Choosing moments to bound the energy of a seven-site cluster with 12 bonds in the attractive Hubbard model

The seven sites have one orbital each, and the 12 bonds are 1–2–3–4–5–6, 1–3, 1–4, 1–6, 2–6, 3–5, 4–6 and 5–7. The Hamiltonian is H = −t Σ hᵢⱼ + U Σ nᵢ↑nᵢ↓, where hᵢⱼ = Σσ (c†ᵢσ cⱼσ + h.c.) hops along a bond. Here t = 1 and U = −4, so energies are in units of t.

E₀ is the lowest energy of this finite lattice model with six electrons. Which of 11 families of constraints raise a lower bound on it most cheaply?

Bounds are rounded outwards (lower ones down, upper ones up). Unless stated otherwise, gaps and percentages come from the printed numbers.

The one-electron levels are −3.748, −1.046, 0 (twice), 0.777, 1.703 and 2.314, so six free electrons leave an open shell, with two in the two orbitals at 0, at a total of −9.59. With the interaction, the best determinant found gives E₀ ≤ −16.651, and a Lanczos vector of spin 0 over 1225 determinants gives E₀ ≤ −17.361. Their difference, 0.710, serves as the correlation energy.

A ground state makes the matrix ⟨A†B⟩ positive semidefinite for A, B in any list of operators, and has ⟨A†(Σnᵢ − 6)⟩ = 0, so the least ⟨H⟩ under these conditions is a lower bound. The first list has 1, cᵢσ, nᵢ, nᵢ↑nᵢ↓, cᵢ↑cᵢ↓, the spins Sᵢ and their adjoints. Averaging over spin rotations and the symmetry (3↔6) leaves 123 unknown moments, and the bound is −21.588, which up to rounding is the free value plus U for three pairs. No state has the optimal moments found. They make site 5 empty, single and double with probabilities p₀ = 0.514, p₁ = 0.000 and p₂ = 0.486, for which Cauchy–Schwarz limits √(⟨h₃₅⟩² + ⟨h₄₅⟩² + ⟨h₅₆⟩² + ⟨h₅₇⟩²) to √(8p₁)(√p₀ + √p₂) = 0.00, yet they have √(0.518² + 0.983² + 0.518² + 1.484²) = 1.92.

At site 2 the equations of motion are
  [c₂↑, H] = −c₁↑ − c₃↑ − c₆↑ − 4n₂↓c₂↑,
  [n₂↓c₂↑, H] = −4n₂↓c₂↑ − (n₂↓c₁↑ − S⁻₂c₁↓ + c†₁↓c₂↑c₂↓) − (n₂↓c₃↑ − S⁻₂c₃↓ + c†₃↓c₂↑c₂↓) − (n₂↓c₆↑ − S⁻₂c₆↓ + c†₆↓c₂↑c₂↓).
They suggest some of these 11 candidates, each taken together with adjoints, spin-rotated images and i ↔ j:
- Hubbard operators: nᵢ↓cᵢ↑ on the 7 sites
- bond hops: c†ᵢσ cⱼσ′ on the 12 bonds
- spin-dressed electrons: Sᶻᵢcⱼ↑ + S⁻ᵢcⱼ↓ on the 12 bonds
- charge-dressed electrons: nᵢcⱼ↑ on the 12 bonds
- pair-dressed holes: c†ⱼ↓cᵢ↑cᵢ↓ on the 12 bonds
- exchange operators: Sᵢ·Sⱼ on the 12 bonds
- spin-dressed Hubbard operators: Sᶻᵢ(nⱼ↓ − ½)cⱼ↑ + S⁻ᵢ(nⱼ↑ − ½)cⱼ↓ on the 12 bonds
- distant charge dressings: nᵢcₖ↑ on the 7 pairs i, k two bonds apart
- distant pair dressings: c†ₖ↓cᵢ↑cᵢ↓ on the 7 pairs i, k two bonds apart
- two-site density matrices: ρ ⪰ 0 on the 12 bonds
- three-site density matrices: ρ ⪰ 0 on the 21 connected triples

Each round tries every candidate left. The table gives the share of the remaining gap that it closes, and in brackets the moments that it adds. Of those that close at least 2% and a third of the round's largest share, the best per added moment is kept. A row ends when its family is kept. We stop after six rounds. Figures for sets whose bounds aren't printed use unrounded values.

candidate | round 1 | round 2 | round 3 | round 4 | round 5 | round 6
Hubbard operators | 82% (47)
bond hops | 67% (228) | 0.1% (212) | 9% (206) | 5% (183) | 0.5% (136) | 0% (116)
spin-dressed electrons | 51% (228) | 10% (258) | 9% (367) | 26% (495) | 24% (531) | 27% (621)
charge-dressed electrons | 0% (218) | 26% (248) | 53% (383) | 59% (373)
pair-dressed holes | 0% (204) | 11% (260) | 17% (402) | 24% (465) | 54% (376)
exchange operators | 0% (101) | 0% (101) | 0% (101) | 0% (101) | 0% (101) | 0% (101)
spin-dressed Hubbard operators | 18% (264) | 10% (258) | 8% (390) | 14% (526) | 12% (706) | 4% (859)
distant charge dressings | 0% (113) | 17% (140) | 36% (208)
distant pair dressings | 0% (103) | 19% (139)
two-site density matrices | 38% (24) | 0.2% (0) | 1% (0) | 1% (0) | 0.2% (0) | 0% (0)
three-site density matrices | 64% (889) | 44% (848) | 39% (812) | 27% (776) | 13% (621) | 11% (538)

round | added | moments | largest block | seconds for the kept set | E₀ ≥ | gap/correlation energy
1 | Hubbard operators | 170 | 12 | 0.04 | −18.130 | 108%
2 | distant pair dressings | 309 | 23 | 0.1 | −17.987 | 88%
3 | distant charge dressings | 517 | 34 | 0.2 | −17.759 | 56%
4 | charge-dressed electrons | 890 | 47 | 0.7 | −17.524 | 23%
5 | pair-dressed holes | 1266 | 63 | 2.2 | −17.436 | 11%
6 | spin-dressed electrons | 1887 | 79 | 5.8 | −17.416 | 7.7%

The charge-dressed electrons work together with the Hubbard operators: they raise the bound by under 0.001 in round 1, but by 0.196 in round 2. Once the Hubbard operators are in, the gain from bond hops falls from 2.843 to under 0.001. Leaving one family out of the final set multiplies its gap by 9.1 (Hubbard operators), 1.78 (distant pair dressings), 1.77 (distant charge dressings), 3.7 (charge-dressed electrons), 2.3 (pair-dressed holes) and 1.36 (spin-dressed electrons).

Here are some uncertified moments of the optima found, beside the symmetry-averaged trial state's. Spin correlations are left out where the energy needn't fix them yet.

moment | round 1 | round 2 | round 6 | trial state
⟨n₁⟩ | 0.663 | 0.658 | 0.560 | 0.535
⟨n₂⟩ | 0.963 | 0.969 | 1.062 | 1.118
⟨n₃⟩ | 0.786 | 0.774 | 0.693 | 0.619
⟨n₄⟩ | 0.736 | 0.733 | 0.787 | 0.841
⟨n₅⟩ | 0.958 | 0.974 | 0.883 | 0.852
⟨n₇⟩ | 1.107 | 1.118 | 1.321 | 1.415
⟨n₁↑n₁↓⟩ | 0.228 | 0.225 | 0.167 | 0.153
⟨n₂↑n₂↓⟩ | 0.400 | 0.401 | 0.437 | 0.462
⟨n₃↑n₃↓⟩ | 0.312 | 0.305 | 0.250 | 0.214
⟨n₄↑n₄↓⟩ | 0.275 | 0.274 | 0.280 | 0.302
⟨n₅↑n₅↓⟩ | 0.365 | 0.371 | 0.319 | 0.302
⟨n₇↑n₇↓⟩ | 0.502 | 0.504 | 0.598 | 0.645
⟨h₁₂⟩ | 0.917 | 0.917 | 0.906 | 0.910
⟨h₁₃⟩ | 0.683 | 0.668 | 0.650 | 0.645
⟨h₁₄⟩ | 0.608 | 0.602 | 0.580 | 0.578
⟨h₂₃⟩ | 0.646 | 0.636 | 0.597 | 0.597
⟨h₃₄⟩ | 0.666 | 0.646 | 0.664 | 0.673
⟨h₃₅⟩ | 0.555 | 0.546 | 0.502 | 0.487
⟨h₄₅⟩ | 0.821 | 0.815 | 0.826 | 0.833
⟨S₁·S₂⟩ | – | – | −0.058 | −0.059
⟨S₁·S₃⟩ | – | – | −0.035 | −0.034
⟨S₁·S₄⟩ | – | – | −0.029 | −0.030
⟨S₂·S₃⟩ | – | – | −0.033 | −0.031
⟨S₃·S₄⟩ | – | – | −0.037 | −0.037
⟨S₃·S₅⟩ | – | – | −0.023 | −0.022

With the multipliers checked in interval arithmetic, the families kept give −17.416 ≤ E₀ ≤ −17.361. For other values of U, here is the bracket with the first list and Hubbard operators, and the share of it that one more family closes.

U | −8 | −2 | 1 | 2 | 4 | 8 | 16
E₀ ≤ | −27.374 | −13.089 | −8.587 | −7.777 | −6.610 | −5.336 | −4.329
E₀ ≥ | −28.299 | −13.564 | −8.860 | −8.291 | −7.492 | −6.574 | −5.685
bond hops | 0.4% | 0% | 1% | 3% | 5% | 6% | 3%
spin-dressed electrons | 9% | 12% | 69% | 68% | 65% | 62% | 58%
charge-dressed electrons | 35% | 20% | 9% | 11% | 12% | 14% | 17%
pair-dressed holes | 13% | 9% | 6% | 5% | 4% | 4% | 3%
exchange operators | 0% | 0% | 0% | 0% | 0% | 0% | 0%
spin-dressed Hubbard operators | 8% | 10% | 7% | 8% | 10% | 12% | 19%
distant charge dressings | 10% | 23% | 32% | 26% | 22% | 21% | 23%
distant pair dressings | 13% | 21% | 29% | 24% | 19% | 15% | 11%
two-site density matrices | 1% | 0% | 0% | 0% | 2% | 8% | 16%
three-site density matrices | 49% | 42% | 52% | 50% | 51% | 57% | 65%